Completing the square for a cubic-plus-quartic potential in two dimensions

(a) A particle in two dimensions has H = −∇² + V with V = 9r⁴ + r³ (ħ²/2m = 1). E₀ is its lowest energy. Bound E₀ from below by factorizing H, and from above by a trial state.
(b) As in (a), with V = 9r⁴ + 4r³.
(c) As in (a), with V = 9r⁴ + 9r³.

Bounds are rounded outwards (lower ones down, upper ones up). Gaps, and the percentages by which bounds miss, come from the rounded numbers as printed.

(a) The ground state has no node, so work among radial states. Here ∇²ψ = ψ″ + ψ′/r, with weight r.

For real W(r), integrating ‖ψ′ + Wψ‖² by parts gives H = A†A + U, with A = d/dr + W and U = V + div W − W², where div W = W′ + W/r (it is enough to treat ψ that vanish near r = 0). As A†A ≥ 0, E₀ ≥ inf U, and a number lies under U if the difference can be written with no negative term.

With W = ar, U = 9r⁴ + r³ − a²r² + 2a, and inf U is largest near a = 2.74. For W = 3r,
  div W = 6 and W² = 9r²
  U = 9r⁴ + r³ − 9r² + 6
  U − 110/27 = 9r⁴ + r³ − 9r² + 52/27 = (r − 2/3)²(9r² + 13r + 13/3) ≥ 0
so E₀ ≥ 110/27 > 4.074.

With W = br² + ar, U = (9 − b²)r⁴ + (1 − 2ab)r³ − a²r² + 3br + 2a, and inf U is largest near a = 2.36 and b = 1.08. For W = r² + 19r/8,
  div W = 3r + 19/4 and W² = r⁴ + 19r³/4 + 361r²/64
  U = 8r⁴ − 15r³/4 − 361r²/64 + 3r + 19/4
  U − 14/3 = 8r⁴ − 15r³/4 − 361r²/64 + 3r + 1/12 = r(r − 2/3)²(8r + 83/12) + (5/192)(r − 64/45)² + 149/4860 ≥ 0
so E₀ ≥ 14/3 > 4.666.

With W = kr² + br + a, U = (9 − k²)r⁴ + (1 − 2bk)r³ − (2ak + b²)r² + (3k − 2ab)r + 2b − a² + a/r, and inf U is largest near a = 0.134, b = 1.73 and k = 1.84. For W = 11r²/6 + 5r/3 + 1/6,
  div W = 11r/2 + 10/3 + 1/(6r) and W² = 121r⁴/36 + 55r³/9 + 61r²/18 + 5r/9 + 1/36
  U = 203r⁴/36 − 46r³/9 − 61r²/18 + 89r/18 + 119/36 + 1/(6r)
  r(U − 987/200) = 203r⁵/36 − 46r⁴/9 − 61r³/18 + 89r²/18 − 2933r/1800 + 1/6 = (r − 1/4)²[(r − 3/4)²(203r/36 + 18659/22104) + (117649/22104)(r − 1751/2744)²] + (1/512)(r − 3/4)² + r/230400 + 1/2304 ≥ 0
so E₀ ≥ 987/200 = 4.935.

Upper bound. The mean energy of any trial state is at least E₀. The state ψ = e^(−a²r²/2) has ⟨rⁿ⁺²⟩/⟨rⁿ⟩ = (n + 2)/(2a²) and ⟨r⟩ = √π/(2a), and kinetic energy a². So ⟨H⟩ = a² + 18/a⁴ + 3√π/(4a³), which has a minimum near a = 1.85, and a = 9/5 gives E₀ ≤ 81/25 + 1250/729 + 125√π/972 < 5.183.

So 4.935 ≤ E₀ ≤ 5.183, a gap of 4.9% of the zero-point energy. Numerically (uncertified) E₀ ≈ 5.0973. On the same scale the lower bounds 4.074, 4.666 and 4.935 miss it by 20%, 8.5% and 3.2%, and the upper by 1.7%. In the numerical state, and for the last W, ⟨A†A⟩ makes up 3% of E₀ − 987/200 and ⟨U − 987/200⟩ the other 97%.

(b) With W = ar, U = 9r⁴ + 4r³ − a²r² + 2a, and inf U is largest near a = 3.05. For W = 10r/3,
  div W = 20/3 and W² = 100r²/9
  U = 9r⁴ + 4r³ − 100r²/9 + 20/3
  U − 37/8 = 9r⁴ + 4r³ − 100r²/9 + 49/24 = r(r − 2/3)²(9r + 16) + (56/9)(r − 4/7)² + 5/504 ≥ 0
so E₀ ≥ 37/8 = 4.625.

With W = br² + ar, U = (9 − b²)r⁴ + (4 − 2ab)r³ − a²r² + 3br + 2a, and inf U is largest near a = 2.67 and b = 1.16. For W = 4r²/3 + 8r/3,
  div W = 4r + 16/3 and W² = 16r⁴/9 + 64r³/9 + 64r²/9
  U = 65r⁴/9 − 28r³/9 − 64r²/9 + 4r + 16/3
  U − 1009/192 = 65r⁴/9 − 28r³/9 − 64r²/9 + 4r + 5/64 = (r − 3/4)²(65r²/9 + 139r/18 + 7/144) + (13/36)(r − 3/8)² ≥ 0
so E₀ ≥ 1009/192 > 5.255.

With W = kr² + br + a, U = (9 − k²)r⁴ + (4 − 2bk)r³ − (2ak + b²)r² + (3k − 2ab)r + 2b − a² + a/r, and inf U is largest near a = 0.120, b = 2.08 and k = 1.91. For W = 2r² + 2r + 9/64,
  div W = 6r + 4 + 9/(64r) and W² = 4r⁴ + 8r³ + 73r²/16 + 9r/16 + 81/4096
  U = 5r⁴ − 4r³ − 73r²/16 + 87r/16 + 16303/4096 + 9/(64r)
  r(U − 111/20) = 5r⁵ − 4r⁴ − 73r³/16 + 87r²/16 − 32149r/20480 + 9/64 = (r − 3/4)²[5r(r − 1/4)² + 6(r − 13/64)² + 5/2048] + r²/32 + 11r/20480 ≥ 0
so E₀ ≥ 111/20 = 5.55.

Upper bound. The state ψ = e^(−a²r²/2) has ⟨rⁿ⁺²⟩/⟨rⁿ⟩ = (n + 2)/(2a²) and ⟨r⟩ = √π/(2a), and kinetic energy a². So ⟨H⟩ = a² + 18/a⁴ + 3√π/a³, which has a minimum near a = 1.93, and a = 2 gives E₀ ≤ 4 + 9/8 + 3√π/8 = 41/8 + 3√π/8 < 5.790.

So 5.550 ≤ E₀ ≤ 5.790, a gap of 4.2% of the zero-point energy. Numerically (uncertified) E₀ ≈ 5.6978. On the same scale the lower bounds 4.625, 5.255 and 5.550 miss it by 19%, 7.8% and 2.6%, and the upper by 1.6%. In the numerical state, and for the last W, ⟨A†A⟩ makes up 1% of E₀ − 111/20 and ⟨U − 111/20⟩ the other 99%.

(c) With W = ar, U = 9r⁴ + 9r³ − a²r² + 2a, and inf U is largest near a = 3.51. For W = 7r/2,
  div W = 7 and W² = 49r²/4
  U = 9r⁴ + 9r³ − 49r²/4 + 7
  U − 11/2 = 9r⁴ + 9r³ − 49r²/4 + 3/2 = (r − 1/2)²(9r² + 18r + 3/2) + 2(r − 3/4)² ≥ 0
so E₀ ≥ 11/2 = 5.5.

With W = br² + ar, U = (9 − b²)r⁴ + (9 − 2ab)r³ − a²r² + 3br + 2a, and inf U is largest near a = 3.11 and b = 1.29. For W = 5r²/4 + 25r/8,
  div W = 15r/4 + 25/4 and W² = 25r⁴/16 + 125r³/16 + 625r²/64
  U = 119r⁴/16 + 19r³/16 − 625r²/64 + 15r/4 + 25/4
  U − 37/6 = r(r − 5/8)²(119r/16 + 671/64) + (445/1024)(r − 2/5)² + 9r/4096 + 53/3840 ≥ 0
so E₀ ≥ 37/6 > 6.166.

Upper bound. The state ψ = e^(−a²r²/2) has ⟨rⁿ⁺²⟩/⟨rⁿ⟩ = (n + 2)/(2a²) and ⟨r⟩ = √π/(2a), and kinetic energy a². So ⟨H⟩ = a² + 18/a⁴ + 27√π/(4a³), which has a minimum near a = 2.04, and a = 2 gives E₀ ≤ 4 + 9/8 + 27√π/32 = 41/8 + 27√π/32 < 6.621.

So 6.166 ≤ E₀ ≤ 6.621, a gap of 6.9% of the zero-point energy. Numerically (uncertified) E₀ ≈ 6.5526. On the same scale the lower bounds 5.500 and 6.166 miss it by 16% and 5.9%, and the upper by 1.0%. In the numerical state, and for the last W, ⟨A†A⟩ makes up 4% of E₀ − 37/6 and ⟨U − 37/6⟩ the other 96%.